Two-electron density-matrix bounds for GaSe, (9e, 8o)

The bond length is set to 2.19 Å. H is the Coulomb Hamiltonian of 9 electrons in the 8 natural orbitals of a ²A₁ CASSCF/def2-SVP solution, with 28 inner orbitals (14 a₁, 2 a₂, 6 b₁, 6 b₂) kept full. This finite model is defined by its integrals in double precision, and its lower bounds say nothing about the continuum.

Orbitals (C2v labels; main atomic weights):
1 (a₁): mainly s (σ); Se 4s 78%, Ga 4s 10%
2 (b₁), 3 (b₂): π; Se 4p 82%, Ga 4p 17%
4 (a₁): σ; Se 4p 46%, Ga 4s 43%
5 (a₁): mixed σ; Ga 4p 39%, Ga 4s 33%
6 (b₁), 7 (b₂): π*; Ga 4p 68%, Se 4p 17%, non-valence 15%
8 (a₁): σ*; Ga 4p 38%, Se 4p 25%, non-valence 19%

The determinant Φ with occupations |22221000⟩ and unpaired spins up lies at −4322.5596 hartree. E is H's lowest doublet eigenvalue, in millihartree (mEh) from there, and −E will be called the correlation energy. How closely does each positivity condition bound E, and what does it forbid?

Energy bounds are rounded outwards (lower ones down, upper ones up). The gaps and percentages that follow come from the printed numbers, and are rounded down where marked ≥.

⟨H⟩ is linear in the one- and two-electron density matrices (the moments), so its minimum under conditions that every state obeys is a lower bound, here certified in interval arithmetic. The minimizing moments are called the optimum. With annihilators a, occupations n = a†a and their total N, ⟨B†B⟩ ≥ 0 for any linear combination B of monomials aa (D), a†a† (Q) or a†a (G). For aaa (T1) or a†aa (T2), the three-electron terms cancel in ⟨B†B + BB†⟩ ≥ 0. With S_z = S = 1/2, the sum rules are ⟨X(N↑ − 5)⟩ = ⟨X(N↓ − 4)⟩ = ⟨XS₊⟩ = 0 for X = 1 or a†a. They fix 10 ↑↑, 20 ↑↓ and 6 ↓↓ electron pairs, and 3, 12 and 6 hole pairs. The 876 distinct moments fill blocks of these sizes.
operators | A₁ | A₂ | B₁ | B₂
D, Q, ΔS_z = 0 | 24 | 8 | 16 | 16
D, Q, ΔS_z = ±1 | 8 | 4 | 8 | 8
G, ΔS_z = 0 | 48 | 16 | 32 | 32
G, ΔS_z = ±1 | 24 | 8 | 16 | 16
T1, ΔS_z = ±1/2 | 64 | 48 | 56 | 56
T1, ΔS_z = ±3/2 | 12 | 16 | 14 | 14
T2, ΔS_z = ±1/2 | 224 | 144 | 184 | 184
T2, ΔS_z = ±3/2 | 64 | 48 | 56 | 56

H couples Φ by V = 99 mEh to a function with occupations |21121110⟩ that lies Δ = 706 above it, so those two alone reach about Δ/2 − √(V² + Δ²/4) = −14. Full CI (616 ²A₁ functions) gives a state Ψ with the leading weights |22221000⟩ 0.930, |21121110⟩ 0.0096, |22211001⟩ 0.0074, |20221200⟩ 0.0066, |22021020⟩ 0.0066, |21212100⟩ 0.0064 and occupations 1.996, 1.960, 1.960, 1.952, 1.011, 0.046, 0.046, 0.029. Ψ proves E ≤ −66.348 and is numerically exact, so a lower bound's gap to that is its own slack. Among cheaper upper bounds, CISD (79 functions) gives −61.1, CISDT (258 functions) gives −63.9 and CISDTQ (478 functions) gives −66.14, with excitations counted by orbital occupations.

In the ladder, Pauli caps each spin orbital at one electron. An eigenvalue is the least value of a condition's mean square over B with coefficients of norm 1, and the last column has those below −10⁻⁵ of the next two conditions, at each optimum.
conditions | E ≥ | gap | gap over −E | seconds | eigenvalues
D | −4122 | 4055.652 | 6113% | 0.3 | Q −3.3, G −15
D+Pauli | −2474 | 2407.652 | 3629% | 0.3 | Q −1.0, G −6.0
DQ | −421 | 354.652 | 535% | 0.3 | G −1.4, T1 −0.33
DG | −90.8 | 24.452 | 37% | 0.5 | Q −0.061, T1 −0.053
DQG | −76.33 | 9.982 | 15% | 0.5 | T1 −0.010, T2 −0.015
DQG+T1 | −71.13 | 4.782 | 7.2% | 1.0 | T2 −0.0047
DQG+T2 | −66.688 | 0.340 | 0.51% | 6.4 | –
DQG+T1+T2 | −66.688 | 0.340 | 0.51% | 7.3 | –

D alone lets orbital 4 [σ] hold 4.30 electrons, and Pauli closes 41% of the D gap.

The D+Pauli optimum violates Q, for example on orbitals 4 [σ] and 5 [mixed σ]. For B = a†₄↑a†₅↑, B†B = (1−n₄↑)(1−n₅↑) = 1 − n₄↑ − n₅↑ + n₄↑n₅↑ has the rounded mean 0.000 in Ψ, but −0.895 in that optimum. In all, Q closes 85% of the D+Pauli gap. Imposing this inequality alone gives E ≥ −2449, or 1.2% of the gain from Q. All of Q on these 2 orbitals gives E ≥ −2375, or 4.8% of that gain.

The DQ optimum violates G, for example on orbitals 6, 7 [π*]. Take B₁ = a†₆↑a₇↓ and B₂ = a†₇↑a₆↓.
rounded mean of | Ψ | DQ
B₁†B₁ = (1−n₆↑)n₇↓ = n₇↓ − n₆↑n₇↓ | 0.017 | 0.008
B₂†B₂ = n₆↓(1−n₇↑) = n₆↓ − n₆↓n₇↑ | 0.017 | 0.008
B₁†B₂ = a†₇↓a₆↑a†₇↑a₆↓ = −a†₇↑a†₇↓a₆↓a₆↑ | −0.004 | −0.107
In the last column the cross term's size exceeds the Cauchy–Schwarz limit √(0.008×0.008) = 0.008. For B = B₁ + B₂, ⟨B†B⟩ = 0.008 + 0.008 − 2×0.107 = −0.198, against 0.026 in Ψ. In all, G closes 97% of the DQ gap. Imposing this 2×2 block alone gains next to nothing. All of G on these 2 orbitals gives E ≥ −418, or 0.9% of the gain from G.

The DG optimum violates Q, for example on orbitals 2, 3 [π]. For B = a†₂↓a†₃↓, B†B = (1−n₂↓)(1−n₃↓) = 1 − n₂↓ − n₃↓ + n₂↓n₃↓ has the mean 0.002 in Ψ, but −0.015 in that optimum. In all, Q closes 59% of the DG gap. Imposing this inequality alone gives E ≥ −90.5, or 2.1% of the gain from Q. All of Q on these 2 orbitals gives E ≥ −90.0, or 5.5% of that gain.

The DQG optimum violates T1, for example on orbitals 3 [π] and 7 [π*]. For B = a₇↓a₃↓a₃↑ (braces are anticommutators), {B†, B} = n₃↑n₃↓n₇↓ + (1−n₃↑)(1−n₃↓)(1−n₇↓) = 1 − n₃↑ − n₃↓ − n₇↓ + n₃↑n₃↓ + n₃↑n₇↓ + n₃↓n₇↓ has the mean 0.004 in Ψ, but −0.003 in that optimum. In all, T1 closes 52% of the DQG gap. Imposing this inequality alone gains next to nothing. All of T1 on these 2 orbitals gains next to nothing.

The DQG optimum violates T2, for example on orbitals 3 [π] and 6, 7 [π*]. For B = a†₆↑a₇↓a₃↓, {B†, B} = n₃↓(1−n₆↑)n₇↓ + (1−n₃↓)n₆↑(1−n₇↓) = n₆↑ − n₃↓n₆↑ + n₃↓n₇↓ − n₆↑n₇↓ has the mean 0.003 in Ψ, but −0.004 in that optimum. In all, T2 closes 97% of the DQG gap. Imposing this inequality alone gains next to nothing. All of T2 on these 3 orbitals gives E ≥ −76.12, or 2.2% of the gain from T2.

The DQG+T1 optimum violates T2, for example on orbitals 2, 3 [π] and 6, 7 [π*]. Take B₁ = a†₇↑a₆↓a₃↓, B₂ = a†₇↑a₇↓a₂↓ and B₃ = a†₆↑a₇↓a₃↓.
rounded mean of | Ψ | DQG+T1
{B₁†, B₁} = n₃↓n₆↓(1−n₇↑) + (1−n₃↓)(1−n₆↓)n₇↑ = n₇↑ + n₃↓n₆↓ − n₃↓n₇↑ − n₆↓n₇↑ | 0.0230 | 0.0270
{B₂†, B₂} = n₂↓(1−n₇↑)n₇↓ + (1−n₂↓)n₇↑(1−n₇↓) | 0.0117 | 0.0102
{B₃†, B₃} = n₃↓(1−n₆↑)n₇↓ + (1−n₃↓)n₆↑(1−n₇↓) | 0.0035 | 0.0035
{B₁†, B₂} = [(1−n₇↑) + n₇↑]a†₃↓a†₆↓a₇↓a₂↓ = a†₃↓a†₆↓a₇↓a₂↓ | −0.0145 | −0.0160
{B₁†, B₃} = −[n₃↓ + (1−n₃↓)]a†₆↑a†₆↓a₇↓a₇↑ = −a†₆↑a†₆↓a₇↓a₇↑ | −0.0044 | −0.0061
{B₂†, B₃} = −[n₇↓ + (1−n₇↓)]a†₂↓a†₆↑a₇↑a₃↓ = −a†₂↓a†₆↑a₇↑a₃↓ | 0.0008 | 0.0009
For B = 2B₁ + 3B₂ + 2B₃, the last column gives ⟨B†B + BB†⟩ = 4×0.0270 + 9×0.0102 + 4×0.0035 − 12×0.0160 − 8×0.0061 + 12×0.0009 = −0.0162, against 0.0117 in Ψ. In all, T2 closes 93% of the DQG+T1 gap. Imposing this 3×3 block alone gains next to nothing. All of T2 on these 4 orbitals gives E ≥ −70.97, or 3.6% of the gain from T2.

The optima's moments, here and above, are uncertified. In this selection, n with no arrow counts both spins, and S is an orbital's spin.
rounded mean of | Ψ | DQG+T1+T2 | DQG+T1 | DQG | DQ
n₁ | 1.996 | 1.996 | 1.995 | 1.993 | 1.884
n₂, n₃ | 1.960 | 1.959 | 1.948 | 1.937 | 1.586
n₄ | 1.952 | 1.951 | 1.949 | 1.945 | 1.588
n₅ | 1.011 | 1.011 | 1.022 | 1.038 | 1.250
n₆, n₇ | 0.046 | 0.047 | 0.053 | 0.058 | 0.410
n₈ | 0.029 | 0.030 | 0.033 | 0.037 | 0.287
a†₆↑a†₆↓a₂↓a₂↑ | −0.083 | −0.084 | −0.089 | −0.095 | −0.309
a†₆↑a†₆↓a₄↓a₄↑ | −0.052 | −0.053 | −0.062 | −0.078 | −0.189
a†₈↑a†₈↓a₄↓a₄↑ | −0.048 | −0.048 | −0.055 | −0.050 | −0.159
S₂·S₆ | −0.015 | −0.015 | −0.015 | −0.013 | 0.020
S₅·S₈ | −0.004 | −0.004 | −0.006 | −0.008 | −0.056

So −66.688 ≤ E ≤ −66.348. CISD provably holds at least 61.1/76.33 ≥ 80.0% of the correlation energy by DQG, and 61.1/66.688 ≥ 91.6% by DQG+T1+T2.